Rydberg blockade on a 17-site patch of the kagome lattice, at detuning Δ = 3

17 atoms sit on a triangular grid of spacing 1 (dots are empty):
 .   .   1   2   .   .
   .   3   .   4   .
 5   6   7   8   .   .
   .   .   9   .   .
 .   .  10  11  12  13
   .  14   .  15   .
 .   .  16  17   .   .
A radius of 1.3 blockades 22 pairs: 1–2, 1–3, 2–4, 3–6, 3–7, 4–8, 5–6, 6–7, 7–8, 7–9, 8–9, 9–10, 9–11, 10–11, 10–14, 11–12, 11–15, 12–13, 12–15, 14–16, 15–17, 16–17. No such pair may be doubly excited. In units of half the Rabi frequency, H = −Σ σˣᵢ − Δk on the allowed configurations, where k counts excited atoms and Δ = 3. Bound the lowest energy E₀.

Bounds, including those on Hψ/ψ, ⟨k⟩ and the cliques' levels, are rounded outwards (lower ones down, upper ones up). Widths come from the printed bounds.

Keeping the blockade only inside the cliques {1,3}, {2,4}, {5,6}, {7,8,9}, {10,14}, {11,12,15}, {13}, {16,17} enlarges the space, which can only lower the energy. Each clique is then a superatom whose drive grows as √size, with lowest level −(3 + √(9 + 4×3))/2 > −3.792, −(3 + √(9 + 4×2))/2 > −3.562 and −(3 + √(9 + 4×1))/2 > −3.303, so E₀ ≥ −2×3.792 − 5×3.562 − 3.303 = −28.697.

Off-diagonal elements are ≤ 0, so E₀ ≥ min Hψ/ψ for any ψ > 0 (Barta). The N(k) configurations with k excitations leave at most F(k) atoms free to be excited. Take ψ = 1.66ᵏ. Then Hψ/ψ (last column) is lowest for an excited set that leaves the most free:
k | N | such a set | its free atoms | F | −k/1.66 − 3k − 1.66F ≥
0 | 1 | {} | {1…17} | 17 | −28.22
1 | 17 | {5} | {1,2,3,4,7…17} | 15 | −28.51
2 | 114 | {5,13} | {1,2,3,4,7…11,14,15,16,17} | 13 | −28.79
3 | 388 | {1,4,5} | {7,9…17} | 10 | −27.41
4 | 717 | {1,4,5,7} | {10…17} | 8 | −27.69
5 | 712 | {1,4,5,7,13} | {10,11,14,15,16,17} | 6 | −27.98
6 | 352 | {1,4,5,7,10,13} | {15,16,17} | 3 | −26.6
7 | 72 | {1,4,5,7,10,13,15} | {16} | 1 | −26.88
8 | 4 | {1,4,5,7,10,13,15,16} | {} | 0 | −28.82
So this ψ gives E₀ ≥ −28.82. From above, ψ = 5ᵏ weights the rows by N×25ᵏ, mostly k = 6 (7.5%), k = 7 (38.4%) and k = 8 (53.4%). The unrounded weights give ⟨k⟩ ≥ 7.445, so E₀ ≤ −(3 + 2/5)⟨k⟩ ≤ −25.31.

Now let ψ be any function of k. Barta gives E₀ ≥ −27.31 if every ratio r(k) = ψ(k+1)/ψ(k) has F(k)r(k) ≤ 27.31 − 3k − k/r(k−1). Rounding each down:
  r(0) = 27.31/17 → 1.6064
  r(1) = (27.31 − 3 − 1/1.6064)/15 → 1.5791
  r(2) = (27.31 − 6 − 2/1.5791)/13 → 1.5418
  r(3) = (27.31 − 9 − 3/1.5418)/10 → 1.6364
  r(4) = (27.31 − 12 − 4/1.6364)/8 → 1.6082
  r(5) = (27.31 − 15 − 5/1.6082)/6 → 1.5334
  r(6) = (27.31 − 18 − 6/1.5334)/3 → 1.799
  r(7) = (27.31 − 21 − 7/1.799)/1 → 2.4189
and finally 27.31 − 24 − 8/2.4189 ≈ 0.0027 ≥ 0. This is a tridiagonal eigenproblem with squared off-diagonals (k+1)F(k) = 17, 30, 39, 40, 40, 36, 21, 8. Rayleigh's upper bound replaces F(k) by its mean (k+1)N(k+1)/N(k), giving 17, 2²×114/17 ≈ 26.8, 3²×388/114 ≈ 30.6, 4²×717/388 ≈ 29.6, 5²×712/717 ≈ 24.8, 6²×352/712 ≈ 17.8, 7²×72/352 ≈ 10.0, 8²×4/72 ≈ 3.56.

Or each excited atom brings its own factor:
atoms | neighbours | factor | true occupation ≈
5, 13 | 5: {6} | 2.73 | 0.91
1, 17 | 1: {2,3} | 1.77 | 0.46
2, 16 | 2: {1,4} | 1.74 | 0.45
4, 14 | 4: {2,8} | 1.77 | 0.46
3, 15 | 3: {1,6,7} | 1.74 | 0.45
6, 12 | 6: {3,5,7} | 0.63 | 0.001
8, 10 | 8: {4,7,9} | 1.74 | 0.45
7, 11 | 7: {3,6,8,9} | 1.68 | 0.45
9 | 9: {7,8,10,11} | 0.57 | 0.001
Of the 2377 configurations, none is worse than the first of these three:
  {1,4,6,9,12,14,17} excited, none free: −21 − 4/1.77 − 2/0.63 − 1/0.57 ≥ −28.189
  {1,4,5,7,11,13,14,17} excited, none free: −24 − 4/1.77 − 2/2.73 − 2/1.68 ≥ −28.183
  {5,13} excited, {1,2,3,4,7…11,14,15,16,17} free: −6 − 2/2.73 − 4×1.77 − 6×1.74 − 2×1.68 − 0.57 ≥ −28.183
So E₀ ≥ −28.189, against −28.82 with one factor.

Barta's and Rayleigh's bounds, each optimized separately, with parameters counted after symmetry and widths relative to the 2.4658 that driving provably gains below −24:
  ψ(k), from the two tridiagonal eigenvalues (8 parameters): [−27.3092, −25.4165], 77%
  a factor per excited atom (9 parameters): [−28.1809, −26.4408], 71%
  × a function of k (16 parameters): [−27.2816, −26.4411], 34%
  × a factor per free atom (24 parameters, 0.4 s): [−26.5726, −26.4427], 5.3%
  × pair factors at distance 2 in the blockade graph (32 parameters, 1 s): [−26.5641, −26.4428], 4.9%
  eigenvector (all 2377 configurations): [−26.4659, −26.4658]

Eigenvectors also give E₀ ≥ −24.6623 at Δ = 2.75 and −28.2962 at 3.25. By concavity in Δ, the ground state's ⟨k⟩ lies between 4(26.4658 − 24.6623) = 7.214 and 4(28.2962 − 26.4658) = 7.3216. So a measurement finds one of the 4 maximum independent sets with probability ≥ ⟨k⟩ − 7 ≥ 0.214 (numerically 0.47).